The ⁵I terms of f⁸ with contact repulsion: a test of Hund's first rule by pair counting

Eight spin-½ fermions occupy the 14 states of one l = 3 shell, without spin–orbit coupling. With n_λ the number of pairs of orbital angular momentum λ,
H = 100 n₀ + 27 n₂ + 18 n₄ + 23 n₆,
scaled and rounded from a contact repulsion. Bound E, the lowest of the two ⁵I terms, and compare it with the term that Hund's rules pick.

Bounds are rounded outwards (lower ones down, upper ones up), and the distance to Hund's term up. Gaps and percentages come from the printed numbers.

Hund's term ⁷F occurs once and contains the determinant with m = 3, …, −3 up and m = 3 down. That has n₀ = 1/7, n₁ = 24/7, n₂ = 5/7, n₃ = 8, n₄ = 9/7, n₅ = 88/7 and n₆ = 13/7, so E(⁷F) ≈ 99.43.

Minimizing ⟨H⟩ over mean n_λ ≥ 0, under conditions that every state obeys, bounds E from below. Of the 28 pairs, spin 2 makes Y = n₁ + n₃ + n₅ = S(S + 1)/2 + 3·8·6/8 = 21 triplets. L = 6 fixes X = 2 n₁ + 6 n₂ + 12 n₃ + 20 n₄ + 30 n₅ + 42 n₆ at 42 + 8·6·12 = 618. So E ≥ 126.0, at n₃ = 76/9, n₄ = 7 and n₅ = 113/9. The squares of the charge and spin multipoles of rank k ≤ 6 can't be negative: G_k = 8 + 2 Σ R_k n_λ ≥ 0 and G′_k = 24 + 2 (Σ_(λ odd) − 3 Σ_(λ even)) R_k n_λ ≥ 0, with the 6j symbol R_k = 7(−1)^λ{3 3 λ; 3 3 k}. The six holes form pairs too. In a channel of w = 2λ + 1 (singlet) or 3(2λ + 1) (triplet) states, reordering the operators counts h_λ = n_λ + w(1 − 2·8/14) ≥ 0 of them, so n₀ ≥ 1/7, n₁ ≥ 9/7, n₂ ≥ 5/7, n₃ ≥ 3, n₄ ≥ 9/7, n₅ ≥ 33/7 and n₆ ≥ 13/7. With v particles unpaired (the seniority), the quasi-spin Casimir gives n₀ = (8 − v)(8 − v)/28. The levels divide into 1 with v = 4 and 1 with v = 6, so n₀ ≤ 4/7.

Each step imposes the violated condition that raises the bound most. Only the closest runners-up are named.
1. Imposing n₀ ≥ 1/7 gives E ≥ 137.7, at n₀ = 1/7, n₃ = 58/7, n₄ = 48/7 and n₅ = 89/7. In its place, n₆ ≥ 13/7 would give 135.2, n₂ ≥ 5/7 would give 132.4 and G₂ (which was −12) would give 131.2.
2. Imposing n₆ ≥ 13/7 gives E ≥ 147.0, at n₀ = 1/7, n₃ = 95/9, n₄ = 5, n₅ = 94/9 and n₆ = 13/7. In its place, n₂ ≥ 5/7 would give 144.1, G₂ (which was −12) would give 142.6 and G′₄ (which was −6.3) would give 142.6.
3. Imposing n₂ ≥ 5/7 gives E ≥ 153.4, at n₀ = 1/7, n₂ = 5/7, n₃ = 10, n₄ = 30/7, n₅ = 11 and n₆ = 13/7. In its place, n₁ ≥ 9/7 would give no gain.
4. Imposing n₁ ≥ 9/7 gains nothing, but moves the minimum to n₀ = 1/7, n₁ = 9/7, n₂ = 5/7, n₃ = 8, n₄ = 30/7, n₅ = 82/7 and n₆ = 13/7.
5. G₂ = 8 + (60 n₀ + 45 n₁ + 19 n₂ − 10 n₃ − 30 n₄ − 25 n₅ + 25 n₆)/30 is −4.5 there. Imposing G₂ ≥ 0 gains nothing, but moves the minimum to n₀ = 1/7, n₁ = 117/28, n₂ = 5/7, n₃ = 7/2, n₄ = 30/7, n₅ = 373/28 and n₆ = 13/7.
6. G₃ = 8 − (6 n₀ + 3 n₁ − n₂ − 3 n₃ − n₄ + 3 n₅ − n₆)/3 is −4 there. Imposing G₃ ≥ 0 gives E ≥ 156.1, at n₀ = 1/7, n₁ = 93/28, n₂ = 5/7, n₃ = 11/2, n₄ = 288/77, n₅ = 341/28 and n₆ = 185/77.
Now all 19 hold. The linear program's multipliers give a certificate, in which no term after the first is negative in this sector. Using Σ n_λ = 28,
H = 12024/77 + (1799/22) h₀ + (92/11) h₂ + (15/11) G₂ + (15/22) G₃ − (203/11) (Y − 21) + (5/44) (X − 618) ≥ 12024/77.

The best ⁵I vector in 4 determinants, with n_λ ≈ 0.14, 2.61, 1.17, 7.67, 2.13, 10.73, 3.56, gives E ≤ 166.1. Its excess of 10.0 over 156.1 comes from the certificate's terms (multiplier times value in the unrounded state), led by (92/11)·0.456 for h₂ (38%), (15/11)·2.28 for G₂ (31%) and (15/22)·4.33 for G₃ (30%). The other 1% is rounding. The linear program (3 ms) leaves a gap of 15% of 66.7, that vector's distance to ⁷F. For O cubic in the fermion operators, O†O + OO† ≥ 0 has no three-body part. These T1 and T2 conditions (90 ms) raise the bound to 159.6 (gap 9.7%).
So 60.1 ≤ E − E(⁷F) ≤ 66.7, with the lower bound from the run with T1 and T2, whose own certificate isn't printed. The ⁵I terms obey Hund's first rule, as the sum rules already show.

Lower and upper bounds on the lowest term of each of these types, measured from ⁷F:
term | how many | linear program | + T1, T2 | at most
⁵S | 1 | 89.0 | 93.2 | 99.7
⁵P | 1 | 53.9 | 56.6 | 66.5
⁵D | 3 | 53.9 | 56.7 | 59.6
⁵F | 2 | 53.9 | 57.3 | 63.4
⁵G | 3 | 54.1 | 58.0 | 62.8
⁵H | 2 | 55.2 | 59.0 | 62.0
⁵I | 2 | 56.6 | 60.1 | 66.7
⁵K | 1 | 58.2 | 61.5 | 68.4
⁵L | 1 | 60.0 | 63.0 | 64.4